Delsarte–Yudin and Cohn–Woo three-point bounds for 53 particles on the sphere S⁵ with the Riesz repulsion 1/r⁶

N = 53 classical particles lie on the unit sphere in ℝ⁶, and r is the chord between two. The energy E sums 1/r⁶ over all 1378 pairs, and E₀ is its minimum.

Bounds are rounded outwards (lower ones down, upper ones up). The percentages that pairs and triples leave or close come from the printed bounds.

With t = x·y = 1 − r²/2, a pair has f(t) = 1/(2 − 2t)³. The zonal polynomials of S⁵ are P₁ = t, P₂ = (6t² − 1)/5, P₃ = (8t³ − 3t)/5, P₄ = (80t⁴ − 48t² + 3)/35, P₅ = (24t⁵ − 20t³ + 3t)/7, P₆ = (112t⁶ − 120t⁴ + 30t² − 1)/21, … By the addition theorem, each structure factor S_k = 1 + (2/53) Σ_pairs P_k(t) is a sum of squares. For h = Σ c_k P_k,
E = 1404.5 c₀ − 26.5 h(1) + Σ_pairs (f − h) + 26.5 Σ_(k≥1) c_k S_k,
so E₀ ≥ 1404.5 c₀ − 26.5 h(1) if h ≤ f and c₁, c₂, … ≥ 0.

Where should h touch f? The uniform moments are ⟨t^j⟩ = 0, 1/6, 0, 1/16, 0, 1/32, … If S₁ to S_m vanished, a particle's 52 partners would have Σ t^j = 53⟨t^j⟩ − 1 = −1, 47/6, −1, 37/16, −1, 21/32, … up to j = m. Rule m, the Gauss or Radau quadrature for these sums, puts w partners at each root t of a polynomial. As f's derivatives are nonnegative, its Hermite interpolant there is an h ≤ f. Each has c_k ≥ 0, and proves E₀ ≥ 26.5 Σ w f. The last column is the rule's own 1 + Σ w P_(m+1)(t), which no real configuration can make negative. All entries are calculated from the unrounded t and w.
m | polynomial | t (w) | f(t) | lower bound | S_(m+1)
1 | 52t + 1 | −0.019 (52) | 0.1181 | 162 | −9.4
2 | (t + 1)(306t − 41) | −1 (7.03), 0.134 (44.97) | 0.01563, 0.1925 | 232 | −9.5
3 | 276t² + 30t − 41 | −0.444 (23.65), 0.335 (28.35) | 0.04155, 0.4248 | 345.1 | −2.4
4 | (t + 1)(328t² − 22t − 41) | −1 (1.49), −0.322 (26.96), 0.389 (23.56) | 0.01563, 0.05415, 0.5471 | 380.8 | −1.3
5 | 208t³ + 120t² − 48t − 15 | −0.756 (4.99), −0.232 (25.74), 0.411 (21.27) | 0.02309, 0.06684, 0.6121 | 393.6 | 2.0
At m = 6, the rule has a root outside (−1, 1). Rule 5 has S₇ = 2.9, S₈ = −0.15, S₉ = −0.044, S₁₀ = 1.5, S₁₁ = 1.2. Imposing S_k ≥ 0 up to k = 20 gives 394.0.

For an explicit h of degree 5, round the nodes to −0.8, −0.8, −0.2, −0.2, 0.4, 0.4 (doubled where h is tangent). Calculated unrounded and shown to 4 decimals, f's divided differences are
order 0: 0.0214, 0.0214, 0.0723, 0.0723, 0.5787, 0.5787
order 1: 0.0357, 0.0848, 0.1808, 0.8439, 2.8935
order 2: 0.0819, 0.16, 1.1052, 3.416
order 3: 0.1302, 0.7876, 3.8513
order 4: 0.5478, 2.5531
order 5: 1.671
h = 0.0214 + 0.0357(t + 0.8) + 0.0819(t + 0.8)² + 0.1302(t + 0.8)²(t + 0.2) + 0.5478(t + 0.8)²(t + 0.2)² + 1.671(t + 0.8)²(t + 0.2)²(t − 0.4)
= 0.116 + 0.2959t + 0.6918t² + 2.0948t³ + 3.2215t⁴ + 1.671t⁵
= 0.4326 + 1.3948 P₁ + 2.1873 P₂ + 2.1796 P₃ + 1.4094 P₄ + 0.4874 P₅.
Here f − h = (t + 0.8)²(t + 0.2)²(t − 0.4)² f⁽⁶⁾(ξ)/720 ≥ 0, h(1) = 8.0911 and E₀ ≥ 393.

Could real particles follow rule 5? Call its shells A, B, C. The polynomials ℓ_a = Σ ℓ_ak P_k that are 1 on shell a and 0 on the others are 0.1166 − 0.2928 P₁ + 1.3627 P₂, 0.4277 − 1.0235 P₁ − 2.4729 P₂, 0.4557 + 1.3163 P₁ + 1.1102 P₂. Sums of their products would be uniform averages, so a pair in shell c, at t, would carry 53 Σ ℓ_ak ℓ_bk P_k(t)/n_k − ℓ_a(1)δ_bc − ℓ_b(1)δ_ac triangles with the other sides a and b, where n_k = 1, 6, 20 counts harmonics. The table uses the unrounded t and ℓ, and takes each triangle on one of its sides.
ab on c | Gram determinant | count
AA on A | −1.579 | 0.165
AB on A | −0.462 | −0.629
AC on A | 0.158 | 4.455
BB on A | 0.239 | 10.574
BC on A | 0.35 | 15.793
CC on A | −0.165 | 1.024
BB on B | 0.813 | 11.492
BC on B | 0.768 | 11.195
CC on B | 0.53 | 7.015
CC on C | 0.632 | 11.545
The count is negative for AB on A. The count is positive, although a negative determinant forbids the triangle, for AA on A and CC on A.

For three distinct particles x, y, z let u = x·y, v = x·z, p = y·z − uv and q = (1 − u²)(1 − v²). The zonal polynomials of the azimuths about x become Q₀ = 1, Q₁ = p, Q₂ = (5p² − q)/4, Q₃ = (7p³ − 3pq)/4, Q₄ = (21p⁴ − 14p²q + q²)/8, Q₅ = (33p⁵ − 30p³q + 5pq²)/8, … Averaged over triples, M_k[i, j] = 51⟨u^i v^j Q_k⟩ + ⟨u^(i+j) (1 − u²)^k⟩ is positive semidefinite, by the same addition theorem, and the Gram determinant requires q ≥ p². A semidefinite program adds this up to total degree D, and interval arithmetic verifies its bound.
D | moments | nearest shells t (w) with w > 0.06, uncertified | lower bound | seconds
10 | 66 | …, −0.84 (2.1), −0.52 (7.1), −0.19 (22), 0.41 (20.5), 0.53 (0.3) | 396.02 | 0.8
12 | 101 | …, −0.55 (6.4), −0.2 (21.6), 0.02 (1.6), 0.41 (20.1), 0.53 (0.4) | 397.66 | 0.9
14 | 146 | …, −0.61 (4.3), −0.39 (7.1), −0.16 (18.2), 0.21 (1.5), 0.42 (19.5) | 398.66 | 6.3
16 | 203 | …, −0.47 (7.3), −0.23 (10.4), −0.1 (10.9), 0.34 (2.1), 0.43 (18.1) | 399.65 | 34

The best of 1000 numerical descents has, numerically, 5 kinds of site (20 + 15 + 6 + 6 + 6), with t from −1 to 0.478. Its verified energy gives 399.65 ≤ E₀ ≤ 405.56. Pairs alone leave 2.9% of the upper bound. Triples close 17.5% of that at D = 10, 31.7% at D = 12, 40.3% at D = 14 and 48.9% at D = 16, leaving 1.5%.

At D = 12 the gain over pairs (uncertified) falls to 74% without M₀, 30% without M₁, 55% without M₂ and 77% without M₃. It stays above 95% without any one of q ≥ p², M₄ and M₅. These tests don't cover the other constraints. At D = 16, S₁ to S₉ are 0, 0.0020, 0, 0.0042, 0.14, 2.2, 2.0, 0.71, 0.15 in the relaxed optimum (where 0 means under 10⁻⁴) and 0.00043, 0.0015, 0.015, 0.029, 0.16, 2.3, 1.7, 0.84, 0.10 in the trial. On the trial, the certificate's slack comes from penalized triangles (33%), M₃ (18%), M₄ (17%), M₂ (15%), M₅ (9%) and smaller terms (8%). No pair's slack can exceed the gap, so interval bounds on it show that a ground state has every r ≥ 0.56.